Three Coulomb attractions of strengths 4, 1 and 6 between masses 2, 3 and 12

In the 3D continuum (ħ = 1), three particles with masses 2, 3 and 12 have
H = p₁²/4 + p₂²/6 + p₃²/24 − 4/r₁₂ − 1/r₁₃ − 6/r₂₃.
E is the bottom of the spectrum at zero total momentum.

Final and intermediate bounds are rounded outwards (lower ones down, upper ones up), with their coefficients rounded in the safe direction. Gaps come from the printed bounds.

1. Pairs. If the momentum k is conjugate to a separation r, then ak² − g/r is a hydrogen atom, so at least −g²/(4a). A sum of such terms is at least the sum of their minima. If each particle splits its kinetic energy equally among its pairs, they get a = 5/24, 7/48, 5/48, and E ≥ −(16/(5/24) + 1/(7/48) + 36/(5/48))/4 = −3756/35 ≥ −107.32.

2. Pairs at zero total momentum. Each of these momenta is conjugate to its pair's separation, and is squared using p₁ + p₂ + p₃ = 0:
k₁₂ = 5p₁/6 − p₂/6, k₁₂² = 5p₁²/6 + p₂²/6 − 5p₃²/36
k₁₃ = 0.9p₁ − p₃/10, k₁₃² = 0.9p₁² − 0.09p₂² + p₃²/10
k₂₃ = 5p₂/8 − 3p₃/8, k₂₃² = −15p₁²/64 + 5p₂²/8 + 3p₃²/8
The kinetic energy is at least 0.286k₁₂² + 0.0647k₁₃² + 0.199k₂₃², term by term:
p₁²: (5/6)·0.286 + 0.9·0.0647 − (15/64)·0.199 ≤ 1/4
p₂²: (1/6)·0.286 − 0.09·0.0647 + (5/8)·0.199 ≤ 1/6
p₃²: −(5/36)·0.286 + 0.1·0.0647 + (3/8)·0.199 ≤ 1/24
So E ≥ −(16/0.286 + 1/0.0647 + 36/0.199)/4 ≥ −63.08.

3. Local energy. The positive ψ = exp(−4.8r₁₂ − 12r₁₃/7 − 14.4r₂₃) cancels every 1/r, and by Barta's inequality E is at least the least value of
Hψ/ψ = −9.6 − 6/7 − 43.2 − (144/35)·cos θ₁ − 23.04·cos θ₂ − (72/35)·cos θ₃,
where θᵢ is the triangle's angle at i. With unit vectors eᵢ along the opposite sides, taken round the triangle, Σ wᵢ cos θᵢ = w₁w₂w₃(Σ 1/wᵢ² − |Σ eᵢ/wᵢ|²)/2. Here that vector's length is at least 35/72 − 25/576 − 35/144 ≥ 0, so the cosine terms are largest on a line with particle 3 in the middle, where they give 23.04 + 144/35 − 72/35 = 4392/175. So E ≥ −78.76.

4. A trial state. Any state's mean energy bounds E from above. Put r₁₂ = x + y, r₁₃ = x + z, r₂₃ = y + z, with volume r₁₂r₁₃r₂₃ dx dy dz. For the weight exp(−αx − βy − γz), let Π = αβγ. In units of 1/Π³, the overlap (the integral of 1) is 2(α + β + γ)(αβ + αγ + βγ) − 4Π, and the integral of 1/r₁₂ is 2α²β² + (α + β + γ)Π. By parts, ψ = e^(−F) has ⟨p²⟩ = ⟨∇²F⟩/2. Take ψ = exp(−r₁₂ − 3r₁₃/2 − 9r₂₃/2).
ψ² has (α, β, γ) = (5, 11, 12), Π = 660 and overlap 2·28·247 − 4·660 = 11192. 1/r₁₂ gives 2·55² + 18480 = 24530, 1/r₁₃ gives 2·60² + 18480 = 25680 and 1/r₂₃ gives 2·132² + 18480 = 53328.
Then p₁² gives 24530 + (3/2)·25680 = 63050, p₂² gives 24530 + (9/2)·53328 = 264506 and p₃² gives (3/2)·25680 + (9/2)·53328 = 278496. The kinetic energy is (1/4)·63050 + (1/6)·264506 + (1/24)·278496 = 428705/6 and the net attraction is 4·24530 + 25680 + 6·53328 = 443768.
Multiplying the exponents by λ gives ⟨H⟩ ≤ 6.3841λ² − 39.650λ. At λ ≈ 3.105, E ≤ −39.650²/(4·6.3841) ≤ −61.56.

Result: −63.08 ≤ E ≤ −61.56. Relative to the trial state's total binding, 61.56, the gaps are 74.3% (equal shares), 2.5% (tuned shares) and 27.9% (local energy). A large basis gives −61.83 (uncertified), 1.25 above the lower bound and 0.27 below the upper.

Since ⟨k²⟩ ≥ ⟨1/r⟩², step 2 also shows that the true ground state has Σ a(⟨1/r⟩ − g/(2a))² ≤ 63.08 − 61.56 = 1.52. Hence
⟨1/r₁₂⟩ lies within √(1.52/0.286) of 4/(2·0.286), so between 4.68 and 9.30; the trial state has 6.81.
⟨1/r₁₃⟩ lies within √(1.52/0.0647) of 1/(2·0.0647), so between 2.88 and 12.58; the trial state has 7.12.
⟨1/r₂₃⟩ lies within √(1.52/0.199) of 6/(2·0.199), so between 12.3 and 17.9; the trial state has 14.8.

Second case. Three particles with masses 2, 3 and 12 have
H = p₁²/4 + p₂²/6 + p₃²/24 − 4/r₁₂ − 3/r₁₃ − 3/r₂₃.

1. Pairs. If each particle splits its kinetic energy equally among its pairs, they get a = 5/24, 7/48, 5/48, and E ≥ −(16/(5/24) + 9/(7/48) + 9/(5/48))/4 = −1968/35 ≥ −56.23.

2. Pairs at zero total momentum.
k₁₂ = 0.6p₁ − 0.4p₂, k₁₂² = 0.6p₁² + 0.4p₂² − 0.24p₃²
k₁₃ = 3p₁/4 − p₃/4, k₁₃² = 3p₁²/4 − 3p₂²/16 + p₃²/4
k₂₃ = 0.6p₂ − 0.4p₃, k₂₃² = −0.24p₁² + 0.6p₂² + 0.4p₃²
The kinetic energy is at least 0.264k₁₂² + 0.171k₁₃² + 0.155k₂₃², term by term:
p₁²: 0.6·0.264 + (3/4)·0.171 − 0.24·0.155 ≤ 1/4
p₂²: 0.4·0.264 − (3/16)·0.171 + 0.6·0.155 ≤ 1/6
p₃²: −0.24·0.264 + (1/4)·0.171 + 0.4·0.155 ≤ 1/24
So E ≥ −(16/0.264 + 9/0.171 + 9/0.155)/4 ≥ −42.83.

3. Local energy. The positive ψ = exp(−4.8r₁₂ − 36r₁₃/7 − 7.2r₂₃) cancels every 1/r, and by Barta's inequality E is at least the least value of
Hψ/ψ = −9.6 − 54/7 − 10.8 − (432/35)·cos θ₁ − 11.52·cos θ₂ − (108/35)·cos θ₃,
where θᵢ is the triangle's angle at i. With unit vectors eᵢ along the opposite sides, taken round the triangle, Σ wᵢ cos θᵢ = w₁w₂w₃(Σ 1/wᵢ² − |Σ eᵢ/wᵢ|²)/2. Here that vector's length is at least 35/108 − 35/432 − 25/288 ≥ 0, so the cosine terms are largest on a line with particle 3 in the middle, where they give 432/35 + 11.52 − 108/35 = 3636/175. So E ≥ −48.90.

4. A trial state. Take ψ = exp(−r₁₂ − 3r₁₃/2 − 2r₂₃).
ψ² has (α, β, γ) = (5, 6, 7), Π = 210 and overlap 2·18·107 − 4·210 = 3012. 1/r₁₂ gives 2·30² + 3780 = 5580, 1/r₁₃ gives 2·35² + 3780 = 6230 and 1/r₂₃ gives 2·42² + 3780 = 7308.
Then p₁² gives 5580 + (3/2)·6230 = 14925, p₂² gives 5580 + 2·7308 = 20196 and p₃² gives (3/2)·6230 + 2·7308 = 23961. The kinetic energy is (1/4)·14925 + (1/6)·20196 + (1/24)·23961 = 64765/8 and the net attraction is 4·5580 + 3·6230 + 3·7308 = 62934.
Multiplying the exponents by λ gives ⟨H⟩ ≤ 2.6878λ² − 20.894λ. At λ ≈ 3.887, E ≤ −20.894²/(4·2.6878) ≤ −40.60.

Result: −42.83 ≤ E ≤ −40.60. Relative to the trial state's total binding, 40.60, the gaps are 38.5% (equal shares), 5.5% (tuned shares) and 20.4% (local energy). A large basis gives −40.72 (uncertified).

Since ⟨k²⟩ ≥ ⟨1/r⟩², step 2 also shows that the true ground state has Σ a(⟨1/r⟩ − g/(2a))² ≤ 42.83 − 40.60 = 2.23. Hence
⟨1/r₁₂⟩ lies within √(2.23/0.264) of 4/(2·0.264), so between 4.66 and 10.49; the trial state has 7.20.
⟨1/r₁₃⟩ lies within √(2.23/0.171) of 3/(2·0.171), so between 5.16 and 12.39; the trial state has 8.04.
⟨1/r₂₃⟩ lies within √(2.23/0.155) of 3/(2·0.155), so between 5.88 and 13.48; the trial state has 9.43.

Third case. Three particles with masses 2, 3 and 12 have
H = p₁²/4 + p₂²/6 + p₃²/24 − 4/r₁₂ − 4/r₁₃ − 1/r₂₃.

1. Pairs. If each particle splits its kinetic energy equally among its pairs, they get a = 5/24, 7/48, 5/48, and E ≥ −(16/(5/24) + 16/(7/48) + 1/(5/48))/4 = −1716/35 ≥ −49.03.

2. Pairs at zero total momentum.
k₁₂ = 0.4p₁ − 0.6p₂, k₁₂² = 0.4p₁² + 0.6p₂² − 0.24p₃²
k₁₃ = 0.6p₁ − 0.4p₃, k₁₃² = 0.6p₁² − 0.24p₂² + 0.4p₃²
k₂₃ = 3p₂/4 − p₃/4, k₂₃² = −3p₁²/16 + 3p₂²/4 + p₃²/4
The kinetic energy is at least 0.294k₁₂² + 0.24k₁₃² + 0.0638k₂₃², term by term:
p₁²: 0.4·0.294 + 0.6·0.24 − (3/16)·0.0638 ≤ 1/4
p₂²: 0.6·0.294 − 0.24·0.24 + (3/4)·0.0638 ≤ 1/6
p₃²: −0.24·0.294 + 0.4·0.24 + (1/4)·0.0638 ≤ 1/24
So E ≥ −(16/0.294 + 16/0.24 + 1/0.0638)/4 ≥ −34.20.

3. Local energy. The positive ψ = exp(−4.8r₁₂ − 48r₁₃/7 − 2.4r₂₃) cancels every 1/r, and by Barta's inequality E is at least the least value of
Hψ/ψ = −9.6 − 96/7 − 1.2 − (576/35)·cos θ₁ − 3.84·cos θ₂ − (48/35)·cos θ₃,
where θᵢ is the triangle's angle at i. With unit vectors eᵢ along the opposite sides, taken round the triangle, Σ wᵢ cos θᵢ = w₁w₂w₃(Σ 1/wᵢ² − |Σ eᵢ/wᵢ|²)/2. Here that vector's length is at least 35/48 − 35/576 − 25/96 ≥ 0, so the cosine terms are largest on a line with particle 3 in the middle, where they give 576/35 + 3.84 − 48/35 = 3312/175. So E ≥ −43.44.

4. A trial state. Take ψ = exp(−2r₁₂ − 7r₁₃/2 − 5r₂₃/2).
ψ² has (α, β, γ) = (11, 9, 12), Π = 1188 and overlap 2·32·339 − 4·1188 = 16944. 1/r₁₂ gives 2·99² + 38016 = 57618, 1/r₁₃ gives 2·132² + 38016 = 72864 and 1/r₂₃ gives 2·108² + 38016 = 61344.
Then p₁² gives 2·57618 + (7/2)·72864 = 370260, p₂² gives 2·57618 + (5/2)·61344 = 268596 and p₃² gives (7/2)·72864 + (5/2)·61344 = 408384. The kinetic energy is (1/4)·370260 + (1/6)·268596 + (1/24)·408384 = 154347 and the net attraction is 4·57618 + 4·72864 + 61344 = 583272.
Multiplying the exponents by λ gives ⟨H⟩ ≤ 9.1093λ² − 34.423λ. At λ ≈ 1.889, E ≤ −34.423²/(4·9.1093) ≤ −32.52.

Result: −34.20 ≤ E ≤ −32.52. Relative to the trial state's total binding, 32.52, the gaps are 50.8% (equal shares), 5.2% (tuned shares) and 33.6% (local energy). A large basis gives −32.76 (uncertified).

Since ⟨k²⟩ ≥ ⟨1/r⟩², step 2 also shows that the true ground state has Σ a(⟨1/r⟩ − g/(2a))² ≤ 34.20 − 32.52 = 1.68. Hence
⟨1/r₁₂⟩ lies within √(1.68/0.294) of 4/(2·0.294), so between 4.41 and 9.20; the trial state has 6.42.
⟨1/r₁₃⟩ lies within √(1.68/0.24) of 4/(2·0.24), so between 5.68 and 10.98; the trial state has 8.12.
⟨1/r₂₃⟩ lies within √(1.68/0.0638) of 1/(2·0.0638), so between 2.70 and 12.97; the trial state has 6.84.